Weighted clusters for the spin-1/2 ring-exchange model on the Shastry–Sutherland lattice, J = (1, 0.5), K = 0.05

Spins 1/2 sit on the infinite Shastry–Sutherland lattice (a square lattice with orthogonal diagonal dimers, equivalent to the tiling 3².4.3.4). Its 2D cell has four sites (A1 to A4), and A2(−1,0) is A2 shifted by (−1,0) cells. Each cell's ten bonds form two symmetry classes:
class 1, J₁ = 1: A1–A2, A1–A2(−1,0), A1–A3, A1–A3(0,1), A2–A4, A2–A4(0,1), A3–A4, A3–A4(−1,0) (making a connected net)
class 2, J₂ = 0.5: A1–A4(−1,1), A2–A3 (making dimers)
H = Σ J Sᵢ·Sⱼ + K Σ R counts each bond once, with K = 0.05 and ħ = 1. Each cell has a term R on the rings A1–A2(−1,0)–A4(−1,0)–A3 and A1–A2–A4(0,1)–A3(0,1). It is the cyclic permutation of the four spins plus its inverse. Bound the ground-state energy per site, e.

Bounds are rounded outwards (lower ones down, upper ones up). Unless stated otherwise, gaps and percentages come from the printed numbers.

Let c₁, c₂ be the means of ⟨S·S⟩ over each class and r that of ⟨R⟩ over the rings. Then e = 2c₁ + 0.25 c₂ + 0.025 r. One bond has S·S = −3/4, 1/4 at total spin 0, 1, with levels −0.75, 0.25 in class 1; −0.375, 0.125 in class 2. R lies between −2 and 2. Term by term, e ≥ −2 × 0.75 − (1/2) × 0.375 − (1/2) × 0.1 = −1.7375.

Any state bounds e from above. These repeat a unit along the given cell vectors, perhaps with commuting or disjoint gates on top, so that interval arithmetic can evaluate them on the infinite lattice.
optimized unit | repeated by | e ≤
four unentangled spins | (1,0) (0,1) | −0.4375 + 10⁻⁶
one 16-site cluster | (2,0) (0,2) | −0.5690
one 16-site cluster joined by three 4-site gates | (2,0) (0,2) | −0.6049

For Anderson's cluster bound, spread one cell's total couplings, 8 for c₁, 1 for c₂ and 0.1 for r, over the matching terms in a cluster, to make an operator W. Averaged over its symmetry copies, ⟨W⟩ = 4e in the ground state, so e ≥ λ/4 for its lowest eigenvalue λ. The weights can be tuned, and other terms added with weights that cancel over equivalent places, since neither changes that average. These are six of 50 clusters tried with tuned weights, each the best trade-off of bound and simplicity in its size range, except II, picked as a weaker contrast:
I, A1 with four of its five neighbours and two further sites: A1, A2, A3, A2(−1,0), A3(0,1), A4(−1,0), A4(0,1)
II, a class-1 square with four of its eight neighbours: A1, A2, A4(0,1), A3(0,1), A3, A1(1,0), A2(0,1), A4(−1,1)
III, a class-2 bond with its six neighbours and one further site: A1, A4(−1,1), A2(−1,0), A3(0,1), A3(−1,1), A2(−1,1), A3, A2, A1(−1,0)
IV, A1 with its five neighbours and five further sites: A1, A4(−1,1), A2, A3, A4, A2(−1,0), A3(0,1), A4(−1,0), A4(0,1), A1(1,0), A1(0,−1)
V, A1 with its five neighbours and seven further sites: A1, A4(−1,1), A2, A3, A4, A2(−1,0), A3(0,1), A4(−1,0), A4(0,1), A1(1,0), A1(0,−1), A1(−1,0), A1(0,1)
VI, a triangle with its eight neighbours and three further sites: A1, A2, A3, A4, A4(−1,1), A1(1,−1), A2(−1,0), A3(0,1), A4(−1,0), A4(0,1), A1(1,0), A1(0,−1), A1(−1,0), A1(0,1)

The table has certified lower bounds on e, with the number of free weights in brackets. The gap is from a row's best bound to the best trial state's energy, relative to 0.6112, that state's depth below the infinite-temperature energy 0.00625.
cluster | sites | bonds by class | equal weights | tuned weights | added pair terms | added four-site terms | gap | seconds
I | 7 | 8+1 | −0.7880 | −0.6800 (3) | −0.6800 (4) | −0.6799 (5) | 12% | 0.1
II | 8 | 8+4 | −0.8257 | −0.7270 (1) | −0.7145 (2) | −0.7145 (3) | 18% | 0.2
III | 9 | 10+3 | −0.6999 | −0.6687 (11) | −0.6622 (26) | −0.6585 (195) | 8.8% | 16
IV | 11 | 14+4 | −0.6869 | −0.6564 (8) | −0.6452 (19) | −0.6434 (156) | 6.3% | 35
V | 13 | 16+4 | −0.6631 | −0.6434 (9) | −0.6345 (28) | not run | 4.8% | 3
VI | 14 | 16+5 | −0.6927 | −0.6434 (10) | −0.6322 (33) | not run | 4.5% | 5
On VI, tuned weights close 56% of the gap from −0.6927 and added pair terms 13%. The 7 sites of I beat the 8 of II by 0.0346.

Number the sites of V from 1 to 13. Each row's terms share its weight evenly.
for | terms | equal weight | mean in a ground state of that W | tuned weight
c₁ | 1–3, 1–4 | 1 | −0.294 | 1.911
c₁ | 1–6, 1–7 | 1 | −0.289 | 1.913
c₁ | 2–6, 2–7 | 1 | −0.365 | 0.7
c₁ | 3–5, 4–5 | 1 | −0.350 | 0.65
c₁ | 3–9, 4–8 | 1 | −0.332 | 0.8
c₁ | 3–10, 4–11 | 1 | −0.456 | 0.705
c₁ | 6–8, 7–9 | 1 | −0.360 | 0.706
c₁ | 6–12, 7–13 | 1 | −0.424 | 0.615
c₂ | 1–2 | 0.25 | 0.226 | 0.38
c₂ | 3–4 | 0.25 | 0.148 | 0.172
c₂ | 8–11, 9–10 | 0.5 | 0.228 | 0.448
r | 1–3–9–7, 1–6–8–4 | 0.1 | 0.102 | 0.1
Equal weights let c₁ be −0.456 on 3–10 but −0.289 on the equivalent 1–6. Tuning gives these two terms the weights 0.35 and 0.96, and both means become −0.351 in a mixture of the tuned W's lowest states. For total Sᶻ = 1/2, 3/2, 5/2, 7/2, 9/2, W's lowest levels are −2.5737, −2.5734, −2.5734, −2.0265, −1.3397, and no other sector goes below the least of them. With these rounded weights, interval Cholesky factorization proves W ≥ −2.5738, so e ≥ −0.6435. The table's −0.6434 comes from a separate certificate, with the weights tuned to seven decimals.

That optimum still tells apart operators that the lattice makes equivalent. Added terms equalize the sets (a), (b) and (c) in turn, each the best of up to four tried, using nine of the 19 further free weights.
set | added terms | mean just before its turn | weight
(a) | S·S on 1–10, 1–11 | 0.171 | −0.581
(a) | S·S on 1–12, 1–13 | 0.184 | 0.061
(a) | S·S on 2–8, 2–9 | 0.227 | 0.208
(a) | S·S on 3–6, 4–7 | 0.191 | 0.104
(a) | S·S on 5–8, 5–9 | 0.229 | 0.208
(b) | S·S on 1–8, 1–9 | 0.208 | −0.217
(b) | S·S on 2–12, 2–13 | 0.228 | 0.246
(b) | S·S on 3–7, 4–6 | 0.211 | −0.245
(b) | S·S on 5–10, 5–11 | 0.236 | 0.216
(c) | S·S on 1–5 | 0.207 | −0.135
(c) | S·S on 6–7 | 0.209 | −0.132
(c) | S·S on 8–12, 9–13 | 0.233 | 0.267
The twelve earlier weights are now 1.776, 2.238, 0.874, 0.436, 0.507, 0.392, 0.917, 0.86, 0.355, 0.333, 0.312, 0.1. With this rounding, W ≥ −2.5428, so e ≥ −0.6357, a gain of 0.0078. With unrounded weights, the three steps bring 62.5%, 21.9% and 15.6% of the gain. The table's −0.6345 comes from a separate certificate, with all 28 free weights tuned to seven decimals.

The best lower bound is the table's entry for VI with added pair terms, whose certificate isn't printed. So −0.6322 ≤ e ≤ −0.6049, which is 0.1674 to 0.1947 below the unentangled state's −0.4375. Diagonalizing 20 sites with periods (2,−1) (1,2) gives an uncertified −0.6293.
uncertified mean | optimum of cluster VI | best trial state | difference × coefficient in e
c₁ | −0.3444 | −0.3305 | 0.0278
c₂ | 0.2000 | 0.1959 | −0.0010
r | 0.2709 | 0.2849 | 0.0004
The last column adds up to 0.0272, which differs from cluster VI's gap of 0.0273 owing to rounding.

Retuning cluster V, without added terms, at other values of K gives these bounds, beside its uncertified means:
K | e ≥ | c₁ | c₂ | r
−0.55 | −0.9088 | −0.29 | 0.06 | 1.26
−0.35 | −0.7924 | −0.32 | 0.12 | 1.06
−0.15 | −0.7001 | −0.34 | 0.17 | 0.77
0.25 | −0.6730 | −0.27 | 0.03 | −1.14
0.45 | −0.8044 | −0.24 | −0.02 | −1.39
0.85 | −1.0911 | −0.23 | −0.03 | −1.45
Used as a trial state at another K, the original ground state has energy e + (0.5 r)(K − 0.05), which can't be below that row's bound. Since e ≤ −0.6049, K = 0.25 gives r ≥ (−0.6730 + 0.6049)/0.1 ≥ −0.681 and K = −0.35 gives r ≤ (−0.7924 + 0.6049)/(−0.2) ≤ 0.938.